Quantum free energy of an ion in a soft cubic cage at T = 1

With ħ and Boltzmann's constant 1, H = (p_x² + p_y² + p_z²)/2 + V on the whole of space, and V = −2x² − 2y² − 2z² + (x² + y² + z²)² + x⁴ + y⁴ + z⁴. Bound F = −T ln Z, where Z = tr e^(−H/T).

Bounds are rounded outwards (lower ones down, upper ones up), and the gaps between them come from the printed numbers, unless stated otherwise.

Expanded, V = 2x⁴ + 2x²y² + 2x²z² + 2y⁴ + 2y²z² + 2z⁴ − 2x² − 2y² − 2z².

Take a Gaussian state centred at 0 with covariances [2/7, 0, 0; 0, 2/7, 0; 0, 0, 2/7] in position and [4/3, 0, 0; 0, 4/3, 0; 0, 0, 4/3] in momentum. By Wick, ⟨x⁴⟩ = 12/49, ⟨x²y²⟩ = 4/49, ⟨x²z²⟩ = 4/49, ⟨y⁴⟩ = 12/49, ⟨y²z²⟩ = 4/49, ⟨z⁴⟩ = 12/49, ⟨x²⟩ = 2/7, ⟨y²⟩ = 2/7 and ⟨z²⟩ = 2/7, so ⟨H⟩ = 2 + 24/49 + 8/49 + 8/49 + 24/49 + 8/49 + 24/49 − 4/7 − 4/7 − 4/7 = 110/49. The covariances' product has eigenvalues (n + ½)² = 8/21, 8/21, 8/21, and those Bose occupations give the entropy S = Σ[(n + 1)ln(n + 1) − n ln n] ≈ 1.1253. Any state has ⟨H⟩ − TS ≥ F (Gibbs–Bogoliubov), so F ≤ 1.1196.

Oscillator states |n,m,l⟩ of frequencies 7/3, 7/3 and 7/3 have ⟨H⟩ = (27/49)n² + (18/49)nm + (18/49)nl + (27/49)m² + (18/49)ml + (27/49)l² + (361/294)n + (361/294)m + (361/294)l + 307/196, whose lowest values are 1.566, 3.345, 3.345, 3.345, 5.491, 5.491, 5.491. By Peierls's inequality their Boltzmann factors sum to at most Z, so all those with n, m, l ≤ 9 together give F ≤ 1.0957.

From below, V = (10/7)x² + (10/7)y² + (10/7)z² − 108/49 + P with P = (x² + y² + z² − 9/7)² + (x² − 3/7)² + (y² − 3/7)² + (z² − 3/7)² ≥ 0. Dropping P lowers every level, and leaves a harmonic well with floor −108/49 and ω² = 20/7, 20/7, 20/7. The floor plus Σ T ln(2 sinh(ω/2T)), about −2.20408 + 0.64125 + 0.64125 + 0.64125, gives F ≥ −0.2804.

Another split, picked for its gap in a larger basis, is V = 6x² + 6y² + 6z² − 12 + P with P = (x² + y² + z² − 3)² + (x² − 1)² + (y² − 1)² + (z² − 1)². Now keep P, and let Π project on the harmonic well's states of few quanta. The levels of ΠHΠ bound F from above. Replacing P by the smaller PΠ(ΠPΠ)⁻¹ΠP (Bazley–Fox) bounds it from below, and changes only finitely many harmonic levels, so the rest sum exactly. Gaps are relative to the estimated mean energy above V's minimum, Δ ≈ 3.00.
quanta | states | F ≥ | F ≤ | gap/Δ | time
1 | 4 | −1.983 | 1.837 | 127% | <0.01 s
2 | 10 | 0.058 | 1.202 | 38% | <0.01 s
3 | 20 | 0.813 | 1.002 | 6.3% | 0.01 s
4 | 35 | 0.915 | 0.945 | 1.0% | 0.02 s
6 | 84 | 0.9255 | 0.9318 | 0.21% | 0.07 s
8 | 165 | 0.92735 | 0.92779 | 0.015% | 0.3 s
11 | 364 | 0.927461 | 0.927487 | 0.00087% | 1 s
14 | 680 | 0.9274669 | 0.9274685 | 5.3×10⁻⁵% | 4 s
With 20 states the first levels lie in [1.36, 1.44], [3.20, 3.25], [3.20, 3.25], [3.20, 3.25], [4.56, 6.05], [4.56, 6.05], [4.56, 6.05]. With the first split, 84 states would leave an unrounded gap of 1.8% of Δ. That split's harmonic bound beats the first row's lower bound.

These are the bounds on F over a range of temperatures, with each simple method's parameters chosen anew.
T | harmonic: F ≥ | 680 states | Gaussian: F ≤ | Peierls: F ≤
2 | −2.753 | [−1.079, −1.078] | −0.704 | −0.836
1 | −0.281 | [0.927, 0.928] | 1.120 | 1.096
1/2 | 0.342 | [1.355, 1.356] | 1.478 | 1.474
1/4 | 0.431 | [1.393, 1.394] | 1.500 | 1.500